Four spin-polarized electrons on Haldane's sphere at 2l = 11 with softened Coulomb repulsion

N = 4 spin-polarized electrons share the 12 orbitals of one Landau level on a sphere, a finite shell with l = 11/2. That is one flux quantum below the value 2l = (5/2) N + 2 of the conjugate Read–Rezayi ν = 2/5 state. With n_m the number of pairs of angular momentum 2l − m (m odd), and Haldane's pseudopotentials V_m as coefficients,
H = 0.4214 n₁ + 0.3039 n₃ + 0.2571 n₅ + 0.2337 n₇ + 0.2217 n₉ + 0.2171 n₁₁.
These are the rounded values for 1/√(r² + 1) (in units of e²/εℓ) in the n = 0 Landau level, with r the chord in magnetic lengths ℓ and radius √(11/2). There is no neutralizing background. Bound the ground-state energy E.

Bounds are rounded outwards (lower ones down, upper ones up), and the certificate's constant down. Gaps come from the printed numbers.

The 6 numbers n_m ≥ 0 sum to 6. Spread evenly over the pair states they give 1.8897, the mean energy of all 495 states. The occupations 100000011100 of the L_z orbitals give E ≤ 1.7125. An unrestricted determinant (60 ms) gives E ≤ 1.6686. The best vector in 33 occupation states (10 ms) gives E ≤ 1.6213. Gaps to the best upper bound are given as shares of the 0.2684 gained below that mean.

Minimizing ⟨H⟩ over mean n_m, under conditions that every state obeys, bounds E from below. The rank-k density multipole has the square G_k = 4 + 2 Σ R_k(m) n_m ≥ 0, where the 6j symbol in R_k(m) = 12(−1)^m{11/2 11/2 11−m; 11/2 11/2 k} makes it a polynomial in x = (11 − m)(12 − m)/71.5 − 1: R₁ = x, R₂ = (429 x² + 6 x − 143)/280.
With G₁ alone, the minimum 1.5956 has n₃ = 17/15 and n₅ = 73/15, where R₁ ≈ 0.007, −0.413 and G₁ = 0. Dually, with rounded multipliers, every V_m ≥ 0.3031 + 0.1115 R₁, and Σ R_k n_m ≥ −2, so E ≥ 6·0.3031 − 2·0.1115 ≥ 1.5956.
Each row gives the bound, and the multipole that its minimum violates most, both from unrounded n_m.
conditions | E ≥ | gap | worst multipole | time
G_k, k ≤ 1 | 1.5956 | 9.6% | all ≥ 0 | <1 ms
Onsager's choice, subtracting the potential's own multipole expansion, gives 1.4076 (gap 80%).

A rounded certificate for the full linear program subtracts
0.056 G₁
from H, leaving the constant −0.22400 and pair energies ≥ 0.30311. So E ≥ 6·0.30311 − 0.22400 ≥ 1.5946. The best trial state's excess of 0.0267 over that sits, by unrounded values, in n₇ (36%), G₁ (35%), n₉ (19%), n₁ (4%) and n₁₁ (4%), with the other 2% in smaller terms. The unrounded certificate, which isn't printed, proves the stronger 1.5956.

For cubic O, O†O + OO† has no three-body part, so it constrains the n_m too. Its positivity for O = a†a†a† (T1: 12 blocks up to 2×2, 20 ms) leaves the bound as it is. Adding O = a†a†a (T2: 16 blocks up to 6×6, 50 ms) gives 1.6064 (gap 5.6%). In all, 1.6064 ≤ E ≤ 1.6213, with the lower bound from the run with T2, whose own certificate isn't printed.

The mean n_m at each optimum, and the structure factor from all the unrounded n_m (uncertified):
m | x | spread evenly | linear program | + T1, T2 | best trial
1 | 0.54 | 1.91 | 0 | 0.00 | 0.02
3 | 0.01 | 1.55 | 1.13 | 1.85 | 2.25
5 | −0.41 | 1.18 | 4.87 | 3.19 | 2.62
7 | −0.72 | 0.82 | 0 | 0.93 | 0.84
9 | −0.92 | 0.45 | 0 | 0.01 | 0.24
11 | −1.00 | 0.09 | 0 | 0.02 | 0.04
G_k/4 for k = 1, …, 11, linear program: 0, 0.08, 2.08, 1.01, 0.27, 1.45, 1.38, 0.20, 0.01, 0.59, 0.94.
+ T1, T2: 0.00, 0.25, 1.75, 1.03, 0.79, 1.11, 0.90, 0.53, 0.27, 0.51, 0.86.
Best trial: 0.04, 0.31, 1.53, 1.19, 0.89, 0.97, 0.80, 0.49, 0.41, 0.58, 0.80.

Adding ⟨H⟩ ≤ 1.6214 (just above the upper bound) and extremizing each quantity proves that every ground state has ⟨n₁⟩ ≤ 0.27, 1.20 ≤ ⟨n₃⟩ ≤ 2.82, 4.11 ≤ ⟨G₃⟩ ≤ 7.17 and G₁ ≤ 0.258. As L(L + 1) = 35.75 G₁, its angular momentum is L ≤ 2, out of a possible 16.